8 + 6 unequal charges on the sphere S² with the inverse-cube repulsion 1/r³

14 classical particles lie on the unit sphere in ℝ³: 8 of kind A with charge q = 1 and 6 of kind B with charge q = 4. A pair at chord distance r has the energy qq′ times 1/r³. Enclose the lowest total energy E₀.

Bounds are rounded outwards (lower ones down, upper ones up). Unless stated otherwise, gaps come from the printed bounds.

With t = x·y = 1 − r²/2, two unit charges have f(t) = 1/(2 − 2t)^(3/2). The zonal polynomials of S² are P₁ = t, P₂ = (3t² − 1)/2, P₃ = (5t³ − 3t)/2, P₄ = (35t⁴ − 30t² + 3)/8, … By the addition theorem, Σ_ij z_i z_j P_k(t_ij) ≥ 0 for any weights z.

First take z = q. Then any h = Σ c_k P_k ≤ f with c₁, c₂, … ≥ 0 gives E₀ ≥ [1024c₀ − 104h(1)]/2, as Σq = 32 and Σq² = 104. That is the Delsarte–Yudin problem for M = 128/13 ≈ 9.846 equal particles. If their low multipoles vanished, a particle's partners would have Σ t^j = M⟨t^j⟩ − 1, with the uniform average ⟨t^j⟩, that is −1, 2.2821, −1, 0.9692, −1, … The best h of degree m touches f at the nodes t of their Gauss or Radau rule, with weights w, and proves 52 Σ w f. The table uses the unrounded t and w.
m | t (w) | f(t) | lower bound
1 | −0.113 (8.85) | 0.3011 | 138.4
2 | −1 (2.1), 0.163 (6.74) | 0.1250, 0.4620 | 175.6
3 | −0.670 (3.91), 0.328 (4.94) | 0.1639, 0.6411 | 197.9
4 | −1 (0.5), −0.573 (3.7), 0.349 (4.65) | 0.1250, 0.1792, 0.6731 | 200.3

A single h touches f at the same t for all pairs, whatever their charges. Instead give pairs of the kinds a and b their own h_ab = c_ab + Σ G_k[a, b] P_k ≤ f. If the matrices G_k are positive semidefinite, each multipole term T_k = ½ Σ_ij q_i q_j G_k[a_i, a_j] P_k(t_ij) is nonnegative, and E is a constant plus Σ_pairs qq′(f − h_ab) + Σ T_k. A certificate of degree 4, checked in interval arithmetic, is
h_AA = 0.90509 + 1.9145 P₁ + 1.924 P₂ + 1.4619 P₃ + 0.6722 P₄
h_AB = 0.78718 + 1.3394 P₁ + 1.0963 P₂ + 0.6078 P₃ + 0.1887 P₄
h_BB = 0.64099 + 0.9371 P₁ + 0.6247 P₂ + 0.2566 P₃ + 0.053 P₄
The G_k pass an exact positivity test, with determinants 8.6×10⁻⁵, 4.9×10⁻⁵, 0.0057, 1.9×10⁻⁵. The constant is qq′c_ab for each pair, less ½q² Σ_k G_k[a, a] for each particle:
E₀ ≥ 28 × 0.90509 + 192 × 0.78718 + 240 × 0.64099 − 4 × 5.9726 − 48 × 1.8714 = 216.60108.

Semidefinite programs give the best certificates. The middle columns are the dual optimum's nearest shell with at least 0.05 partners, as t (partners), and are uncertified.
degree | A around A | A around B | B around B | lower bound | seconds
1 | 0.031 (7) | −0.064 (8) | −0.168 (5) | 139.4 | 0.09
2 | 0.364 (4.4) | 0.234 (6.48) | 0.078 (3.71) | 179.0 | 0.1
4 | 0.676 (2.6) | 0.485 (3.81) | 0.209 (2.92) | 216.63 | 0.2
5 | 0.711 (1.64) | 0.503 (4.1) | 0.196 (2.71) | 219.14 | 0.3
6 | 0.7 (1.34) | 0.513 (4.23) | 0.223 (2.28) | 220.03 | 0.3
10 | 0.687 (1.27) | 0.518 (4.22) | 0.265 (1.85) | 220.80 | 0.6
18 | 0.687 (1.26) | 0.518 (4.23) | 0.264 (1.85) | 220.80 | 1.1

The best of 800 numerical descents (point group C2v) has its nearest pairs in these ranges (up to four in a row).
pairs | t (partners) | energy of all such pairs
A around A | 0.71 to 0.65 (1.75), 0.22 (0.25), 0.07 (1), −0.05 (1) | 20.48
A around B | 0.59 to 0.49 (3.67), −0.17 to −0.25 (1.67), −0.56 (0.67), −0.66 (0.33) | 115.13
B around B | 0.34 (0.67), 0.28 (0.33), 0.2 (1.33), −0.28 (0.67) | 86.85
So 220.80 ≤ E₀ ≤ 222.46. Relative to the upper bound, the gap is 10% with a single h of degree 4, and with matrices 37% at degree 1, 20% at 2, 2.6% at 4, 1.5% at 5, 1.1% at 6, 0.75% at 10 and 0.75% at 18.

From unrounded values, the last gap comes from f − h on AB pairs (19%), T₁ (17%), T₂ (16%), f − h on BB pairs (14%) and other terms, each no larger (34% in all). In the degree-18 certificate, the top eigenvectors of G₁, G₂, …, times the charges, weight a B 2.59, 2.09, 1.52, 0.89, 0.15, −0.73, −1.86 times as much as an A, against the charge ratio 4.